Glauber dynamics of the three-state Potts model on the honeycomb lattice with a site on every edge

Every site of the honeycomb lattice with a site on every edge (each corner site has 3 neighbours; each edge site has 2 neighbours) has a colour a, b or c. A configuration's weight has a factor 1/2 per bond with equal colours and 1/2 per a. At rate 1 each site is redrawn given the rest. Bound the generator's least nonzero decay rate Δ, for all large periodic systems whose sides are multiples of 6 cells.

All bounds and ranges are rounded outwards (lower limits down, upper ones up). The percentage width comes from the printed bounds.

Dobrushin's bound. A one-site difference between two coupled copies heals at rate 1. It spreads to a neighbour no faster than its influence, the total variation by which it changes that neighbour's law. So Δ ≥ 1 − Σ influence. Throughout, outside neighbours are treated as independent, even if shared or adjacent, which only adds cases. A site's law, as one neighbour (the partner) changes, with one row for each value of its odds, up to symmetry:
other neighbours | odds a:b:c without the partner | odds if the partner is a, b, c | influence
corner site:
aa | 1:8:8 | 1:16:16, 1:4:8, 1:8:4 | 4/13
bc | 1:1:1 | 1:2:2, 2:1:2, 2:2:1 | 1/5
ab | 1:2:4 | 1:4:8, 1:1:4, 1:2:2 | 4/15
edge site:
a | 1:4:4 | 1:8:8, 1:2:4, 1:4:2 | 2/7
b | 1:1:2 | 1:2:4, 2:1:4, 1:1:1 | 5/21
Here weighting corner and edge sites 7:6 multiplies each term by the neighbour's weight over the site's, and 1 − max((18/7)·2/7, (7/3)·4/13) gives Δ ≥ 13/49.

Pairs. Minus the generator is a sum H of projectors hₓ = 1 − (conditional average over site x), which commute unless adjacent, so H² ≥ H + Σ{h,h′} over bonds. Also {h,h′} ≥ −c(th + h′/t) for any t > 0, with c the two sites' maximal correlation given the rest. The largest distinct values:
their odds without each other | joint weights | c²
1:8:8, 1:4:4 | [[1,8,8], [16,32,64], [16,64,32]] | 8/91
1:8:8, 1:1:2 | [[1,2,4], [16,8,32], [16,16,16]] | 0.0664
1:2:4, 1:4:4 | [[1,8,8], [4,8,16], [8,32,16]] | 0.0718
1:2:4, 1:1:2 | [[1,2,4], [4,2,8], [8,8,8]] | 0.0591
2:1:4, 1:4:4 | [[1,8,8], [1,2,4], [4,16,8]] | 0.0523
1:1:1, 1:4:4 | [[1,8,8], [2,4,8], [2,8,4]] | 2/35
So c ≤ 0.2965. Then weighting corner and edge sites 11:9 multiplies each term by the neighbour's weight over the site's, and 1 − max((27/11)·0.2965, (22/9)·0.2965) gives Δ ≥ 0.272.

The coefficient of h may depend on the other sites, which h leaves alone. An exact check shows {h,h′} + ah + a′h′ ≥ 0 with these a, listed by the site's odds without its partner, for partner a, b, c:
corner site: 1:8:8 → 0.2, 0.27, 0.27; 1:2:4 → 0.17, 0.22, 0.23; 1:4:2 → 0.17, 0.23, 0.22; 2:1:4 → 0.17, 0.2, 0.24; 1:1:1 → 0.15, 0.18, 0.18; 2:4:1 → 0.17, 0.24, 0.2
edge site: 1:4:4 → 0.3, 0.35, 0.35; 1:1:2 → 0.25, 0.3, 0.3; 1:2:1 → 0.25, 0.3, 0.3
Over its bonds, a site's a add up, for example, to 0.23 + 0.23 + 0.15 = 0.61 amid abc (corner); 0.24 + 2·0.18 = 0.6 amid bbc (corner); 2·0.18 + 0.24 = 0.6 amid bcc (corner); 0.35 + 0.25 = 0.6 amid ab (edge); 0.35 + 0.25 = 0.6 amid ac (edge); 2·0.3 = 0.6 amid bb (edge); 0.3 + 0.3 = 0.6 amid bc (edge). The largest possible sum is 0.61, so Δ ≥ 0.39.

Clusters. A semidefinite program shares the products in H² among the bonds and the connected sets of k sites, so that each set's Σb{h,h′} + Σah is ≥ 0 for every boundary. Then Δ ≥ 1 − Σa, summed over the sets that contain a site.
k | shapes | boundary cases | Δ ≥ (each a constant) | Δ ≥ (each a depends on the neighbours) | unknowns in the latter | seconds
2 | 1 | 18 | 0.273 | 0.402 | 27 | 0.03
3 | 2 | 57 | 0.364 | 0.441 | 82 | 0.5
4 | 2 | 82 | 0.414 | 0.449 | 117 | 17
Without the positive products of non-neighbours, k = 4 gives 0.437.

Upper bound. Δ ≤ ⟨H²⟩/⟨H⟩ for any test function. Take Σεₓuₓ, with u = 0, 1, −1 on a, b, c and ε alternating in sign, of size 4:3 on corner and edge sites. With dₓ = hₓuₓ, the ratio is 1 + 2Σ_bonds Re(ε*ε′)⟨dd′⟩/Σ_sites |ε|²⟨d²⟩. Each average lies between its extremes over all boundary conditions of a surrounding patch:
patch | ⟨d²⟩ corner | ⟨d²⟩ edge | ⟨dd′⟩ | Δ ≤
5 sites (0.01 s) | 0.586 to 0.647 | 0.648 to 0.711 | 0.128 to 0.153 | 0.539
10 sites (0.03 s) | 0.62 to 0.634 | 0.681 to 0.69 | 0.142 to 0.148 | 0.475
12 sites (0.2 s) | 0.622 to 0.629 | 0.682 to 0.687 | 0.143 to 0.147 | 0.468
Per cell, the last is 1 + (−144·0.143)/(32·0.629 + 27·0.687). So 0.449 ≤ Δ ≤ 0.468, a width of 4.1% of the upper bound.